How low can the lattice energy of rigid-ion NaMgF₃ be, over all crystal structures?

Ions are modelled as classical hard spheres with central point charges: Na⁺ of radius 1 Å, Mg²⁺ of radius 0.7 Å and F⁻ of radius 1.35 Å. Two ions that don't overlap have the energy Z_i Z_j/r, with r in Å, so the unit is e²/(4πε₀ Å), about 14.4 eV. The radii only define a model, which needn't reproduce a real compound. Bound E₀, the infimum of the Ewald energy per formula unit over all periodic arrangements with the composition NaMgF₃, at any density and with any cell.

Bounds are rounded outwards (lower ones down, upper ones up), and the separate crystals' energies up. Gaps come from the printed bounds, as does the final percentage saved, which is rounded up.

Onsager spreads each charge over its ion's surface. By Newton's theorem no pair energy changes, and the total with the self-energies Z²/(2R) is a nonnegative field energy. So E₀ ≥ −(1/1 + 4/0.7 + 3/1.35)/2 ≈ −(1 + 5.7143 + 2.2222)/2 ≥ −4.47. Shells of like sign may overlap, since that only lowers their repulsion. So the cations' shells can grow by δ if the anions' shrink by δ. The best δ solves 1/(1 + δ)² + 4/(0.7 + δ)² = 3/(1.35 − δ)², and δ = 0.44 gives E₀ ≥ −(1/1.44 + 4/1.14 + 3/0.91)/2 ≈ −(0.6944 + 3.5088 + 3.2967)/2 ≥ −3.750.

The contact distances are Na–Na 2, Na–Mg 1.7, Na–F 2.35, Mg–Mg 1.4, Mg–F 2.05, F–F 2.7, and the radius ratios are 0.74 and 0.52. Each structure type (or its antitype) below has its free parameters tuned within a range and is shrunk until ions touch. Only the nearest shells are listed.
type | F around Na | F around Mg | touching, to 0.5% | volume (Å³) | E, at most
tilted perovskite (c/a = 2.36) | 3 at 2.35, 6 at 2.82 | 6 at 2.05, 6 at 4.10 | Na–F, Mg–F | 62.9 | −3.068
ilmenite (c/a = 3) | 6 at 2.35, 3 at 3.56 | 6 at 2.05–2.06, 3 at 3.72 | Na–F, Mg–F, F–F | 65.5 | −3.066
cubic perovskite | 12 at 2.90, 24 at 5.02 | 6 at 2.05, 24 at 4.58 | Mg–F | 68.9 | −3.018
BaNiO₃ (c/a = 0.93) | 6 at 2.87, 6 at 3.19 | 6 at 2.05, 6 at 4.29 | Mg–F, F–F | 75.8 | −2.877
The first is R-3c (hexagonal axes) with a = 5.696 and c/a = 2.358, Na at (0, 0, 1/4), Mg at (0, 0, 0), F at (0.413, 0, 1/4). Separate crystals, NaF (CsCl type, −0.750) + MgF₂ (rutile type, −2.337), give −3.087, which is lower.
The tilted perovskite type lies 0.682 above the better smearing bound. No shells overlap in it, so all of that is field energy.

More generally, replace each pair energy by a smooth h_ij(r) that is no larger beyond contact. If the matrix of Fourier transforms ĥ_ij(k) is positive semidefinite, the sum of h over all pairs and self-pairs is a sum of squares over k, so E₀ ≥ −[h_NaNa(0) + h_MgMg(0) + 3h_FF(0)]/2. A semidefinite program takes h_ij as a Gaussian-smoothed pair energy plus a polynomial in r² times a Gaussian, and interval arithmetic verifies it. Its dual is the relaxed optimum, a set of neighbour shells (uncertified, and counted only above 0.02 neighbours) that no crystal need have. Gaps are relative to the best lattice energy found.
method | F touching Na | F touching Mg | h_NaNa(0), h_MgMg(0), h_FF(0) | lower bound | gap | seconds (per Gaussian width)
ionic radii | – | – | 1.000, 5.714, 0.741 | −4.47 | 45% | –
shifted radii | – | – | 0.694, 3.509, 1.099 | −3.750 | 21% | –
degree 3 | 5.18 | 10.2 | 0.599, 2.873, 1.082 | −3.359 | 8.8% | 1.5
degree 7 | 4.16 | 9.44 | 0.556, 2.691, 1.102 | −3.277 | 6.2% | 2.2
degree 15 | 4.25 | 9.21 | 0.5608, 2.7072, 1.0882 | −3.267 | 5.8% | 4.2
degree 23 | 4.25 | 9.21 | 0.560, 2.705, 1.089 | −3.266 | 5.8% | 6.0
So −3.266 ≤ E₀ ≤ −3.087.

nearest shells | relaxed optimum | tilted perovskite type
Na around Na | 7.53 at 5.91, 11.1 at 7.53 | 6 at 3.98, 6 at 5.56
Mg around Na | 5.57 at 3.50, 6.56 at 5.57 | 2 at 3.36, 6 at 3.47
F around Na | 4.25 at 2.35, 5.4 at 3.87 | 3 at 2.35, 6 at 2.82
Mg around Mg | 11 at 3.20, 19 at 5.22 | 6 at 3.98, 6 at 5.56
F around Mg | 9.21 at 2.05, 12.8 at 3.53 | 6 at 2.05, 6 at 4.10
F around F | 11.5 at 2.70, 13.1 at 4.10 | 4 at 2.82, 4 at 2.97
Without the hard cores between like charges, the bound falls to −3.352, and the optimum has F–F pairs at 2.42.

So forming NaMgF₃ from the separate crystals above can save at most 5.8% of their lattice energy.